Temple and Schur bounds for Fe₄ as a sulfide-bridged cubane

Sites 1, 4 are Fe²⁺ (s = 2); sites 2, 3 are Fe³⁺ (s = 5/2). H = Σ J Sᵢ·Sⱼ over 6 bonds (model values, cm⁻¹):
J = 300 on 2–3
J = 200 on 1–2, 1–3, 3–4
J = 180 on 2–4
J = 55 on 1–4
Bound E(S), the lowest energy of total spin S, and find the ground state's spin.

Bounds are rounded outwards (lower ones down, upper ones up), and the squared elements w and the terms of Schur's sum are rounded up. Errors and differences come from the printed numbers.

With S(…) summing spins, H is H₀ = 55 S₁·S₄ + 300 S₂·S₃ + 200 S(1,4)·S(2,3) plus V = −20 S₂·S₄. If S(1,4) and S(2,3) have spins a and b, H₀ has Kambe's levels ε = −72.5 a(a+1) + 50 b(b+1) + 100 S(S+1) − 2955. Also −20 S₂·S₄ ≥ −20×(5/2)×2 = −100.

By Weyl, a sector's nth level is at least its nth ε − 100; ρ is this bound for n = 2. Its first Kambe state has ⟨H⟩ = η ≥ E, where each bond of V adds J × projection factors × the dot product of the groups it joins. V's squared elements w to other states follow from 6j symbols, and only nonzero ones are listed. Temple gives E ≥ η − Σw/(ρ − η) if η < ρ. The Schur complement gives E ≥ L if L < ρ and Σ w/(ε − 100 − L) ≤ η − L.

S = 1, 13 multiplets: (a, b) = (4, 3) at ε = −3605, (3, 2) at −3325, (4, 4) at −3205, (2, 1) at −3090, …
  η = −3605 − 20×(1/2)×(1/2)×(−15) = −3530, and ρ = −3425.
  To (3, 2) at −3325: w = 20²×729/196 < 1488
  To (4, 4) at −3205: w = 20²×25/36 < 277.8
  To (3, 3) at −3025: w = 20²×27/112 < 96.43
  To (3, 4) at −2625: w = 20²×5/1764 < 1.134
  Temple: E ≥ −3530 − 1863.364/105 ≥ −3547.75.
  Schur: L = −3543.91 works, as 1488/118.91 + 277.8/238.91 + 96.43/418.91 + 1.134/818.91 ≤ 12.514 + 1.163 + 0.231 + 0.002 = 13.91 ≤ 13.91.

S = 2, 18 multiplets: (a, b) = (4, 2) at ε = −3505, (4, 3) at −3205, (3, 1) at −3125, (3, 2) at −2925, …
  η = −3505 − 20×(1/2)×(1/2)×(−10) = −3455, and ρ = −3305.
  To (4, 3) at −3205: w = 20²×135/56 < 964.3
  To (3, 1) at −3125: w = 20²×144/35 < 1646
  To (3, 2) at −2925: w = 20²×9/28 < 128.6
  To (3, 3) at −2625: w = 20²×81/1960 < 16.54
  Temple: E ≥ −3455 − 2755.44/150 ≥ −3473.37.
  Schur: L = −3468.01 works, as 964.3/163.01 + 1646/243.01 + 128.6/443.01 + 16.54/743.01 ≤ 5.916 + 6.774 + 0.291 + 0.023 = 13.004 ≤ 13.01.

S = 0, 5 multiplets: (a, b) = (4, 4) at ε = −3405, (3, 3) at −3225, (2, 2) at −3090, (1, 1) at −3000, …
  η = −3405 − 20×(1/2)×(1/2)×(−20) = −3305, and ρ = −3325.
  To (3, 3) at −3225: w = 20²×20/7 < 1143
  Temple fails, as η ≥ ρ.
  Schur: L = −3350.26 works, as 1143/25.26 ≤ 45.25 ≤ 45.26.

Diagonalization certifies −3537.0929 ≤ E(1) ≤ −3537.0928. Errors from that upper end, relative to η − E ≈ −3530 + 3537.0928 = 7.0928, with Schur and Ritz keeping the lowest Kambe states exactly:
  Weyl: ≥ −3705 (2367%)
  Temple: ≥ −3547.75 (150%)
  1 state: ≥ −3543.91 (96.1%), ≤ −3530 (100%)
  2 states: ≥ −3537.71 (8.7%), ≤ −3535.92 (17%)
  3 states: ≥ −3537.27 (2.5%), ≤ −3536.56 (7.5%)
  5 states: ≥ −3537.0976 (0.068%), ≤ −3537.069 (0.34%)
  9 states: ≥ −3537.0929 (<0.01%), ≤ −3537.0927 (<0.01%)
With the true second level, about −3295.5, in place of ρ, Temple's formula would give −3530 − 1863.364/234.5 ≈ −3537.95, an error of 12%.

For other spins Weyl gives E(3) ≥ −3205 from (4, 1), E(4) ≥ −2505 from (4, 0), E(5) ≥ −1405 from (4, 1), and no less for the rest. So S = 1 is lowest, by between −3468.01 + 3537.0928 = 69.0828 and −3455 + 3537.0929 = 82.0929 cm⁻¹.